Stability against breakup of a biexciton with hole mass 50 and electron mass 1

Four point charges move in continuous three-dimensional space, with H = Σ pᵢ²/2mᵢ + Σᵢ<ⱼ qᵢqⱼ/rᵢⱼ and ħ = 1. Particles 1 to 4 have charges +1, +1, −1, −1 and masses 50, 50, 1, 1. E is the bottom of the spectrum, at zero total momentum, with identical particles symmetric in space. Labels such as 13 name groups of particles. Is there a bound state, and by how much?

All bounds are rounded outwards (lower ones down, upper ones up), with T and the required −V rounded up. Percentages come from the printed numbers and, except the first trial function's, are rounded down.

By the HVZ theorem the continuum starts at the lowest breakup into two fragments. A trial energy proves binding only against lower bounds on those. A fragment with no attraction counts as 0, and a pair with attraction −g/r and ν = 1/mᵢ + 1/mⱼ has −g²/(2ν). Triples are bounded below by a verified local energy (Barta) or by their pairs. Upper bounds come from Gaussians or from their own breakups. Rounded outwards:
13, 14, 23, 24: g = 1, ν = 1.02, energy [−0.49020, −0.49019]
123, 124: [−0.56508, −0.56374], at least 15% below its pair 13
134, 234: [−0.52023, −0.51679], at least 5.4% below its pair 13

The breakups, up to symmetry, are:
fragments | their charges | energy
13 + 24 | 0, 0 | [−0.98040, −0.98038]
123 + 4 | +1, −1 | [−0.56508, −0.56374]
134 + 2 | −1, +1 | [−0.52023, −0.51679]
12 + 34 | +2, −2 | 0
The lowest is 13 + 24.

A first trial function is exp(−Σ aᵢⱼrᵢⱼ²), with a₁₃ = a₁₄ = a₂₃ = a₂₄ = 0.12 and the rest zero. Its kinetic energy is (3/2)Σaν ≈ (3/2)(4 × 0.12 × 1.02) ≈ 0.734. Each ⟨1/r⟩ is √(8/(πΩ)), where Ω is the pair's resistance in a network of conductances aᵢⱼ: Ω₁₂ = 8.333, Ω₁₃ = Ω₁₄ = Ω₂₃ = Ω₂₄ = 6.250, Ω₃₄ = 8.333. The potential energy is 0.5528 − 4 × 0.6383 + 0.5528 ≈ −1.448. The total, about −0.714, is 27% short of −0.98040.

Sums of such Gaussians, symmetrized and with every aᵢⱼ locally optimized as a random search adds terms, under a growing cap on their widths, give in ball arithmetic the upper bounds U. Margins are relative, and rounded down.
Gaussians | U | margin below −0.98040 | seconds
1 | −0.930 | −5.15% | 0.02
3 | −1.056 | 7.71% | 0.1
8 | −1.089 | 11.0% | 0.6
20 | −1.09820 | 12.0% | 1.2
60 | −1.09972 | 12.1% | 2.5
200 | −1.09978 | 12.1% | 12

U first passes −0.98040 with three Gaussians. The system is bound, by at least 0.119. A separate comparison with the clamped-nuclei curve of H₂ gives E ≥ −1.1181, so the binding energy is at most 0.138.

In the last trial state (⟨1/r⟩ is rounded so as to raise the energy, and ⟨r⟩ is uncertified):
pairs | qᵢqⱼ | ⟨1/r⟩ | ⟨r⟩ | ⟨r⟩ of the pair alone
12 | +1 | 0.62510 | 1.73 | –
13, 14, 23, 24 | −1 | 0.83971 | 1.73 | 1.53
34 | +1 | 0.53420 | 2.40 | –
Its potential energy is thus V ≤ −2.1995, and its kinetic energy is found to be T ≤ 1.0862/m₁ + 1.0862/m₂ + 0.52817/m₃ + 0.52817/m₄. For other masses the same state, best dilated, gives E ≤ −V²/(4T). That proves binding if it's below each breakup whose fragments don't have opposite charges, since a 1/r tail binds any that do. For example:
change | T | E ≤ | those breakups ≥ | verdict
m₁ × 0.8 | 1.1053 | −1.0942 | −0.9781 (13 + 24) | bound
m₁ × 1.25 | 1.0955 | −1.1040 | −0.9824 (13 + 24) | bound
m₃ × 0.8 | 1.2319 | −0.9817 | −0.8839 (13 + 24) | bound
m₃ × 1.25 | 0.99416 | −1.2165 | −1.1000 (13 + 24) | bound
m₁ and m₂ × 0.8 | 1.1107 | −1.0889 | −0.9757 (13 + 24) | bound
m₁ and m₂ × 1.25 | 1.0911 | −1.1084 | −0.9843 (13 + 24) | bound
m₃ and m₄ × 0.8 | 1.3639 | −0.8867 | −0.7875 (13 + 24) | bound
m₃ and m₄ × 1.25 | 0.88852 | −1.3611 | −1.2196 (13 + 24) | bound
At the original masses it's enough that −V ≥ 2.0768 > √(4 × 1.0998 × 0.98040). The repulsions add up to at most 1.160 and can only raise thresholds, so they could all be 10% stronger.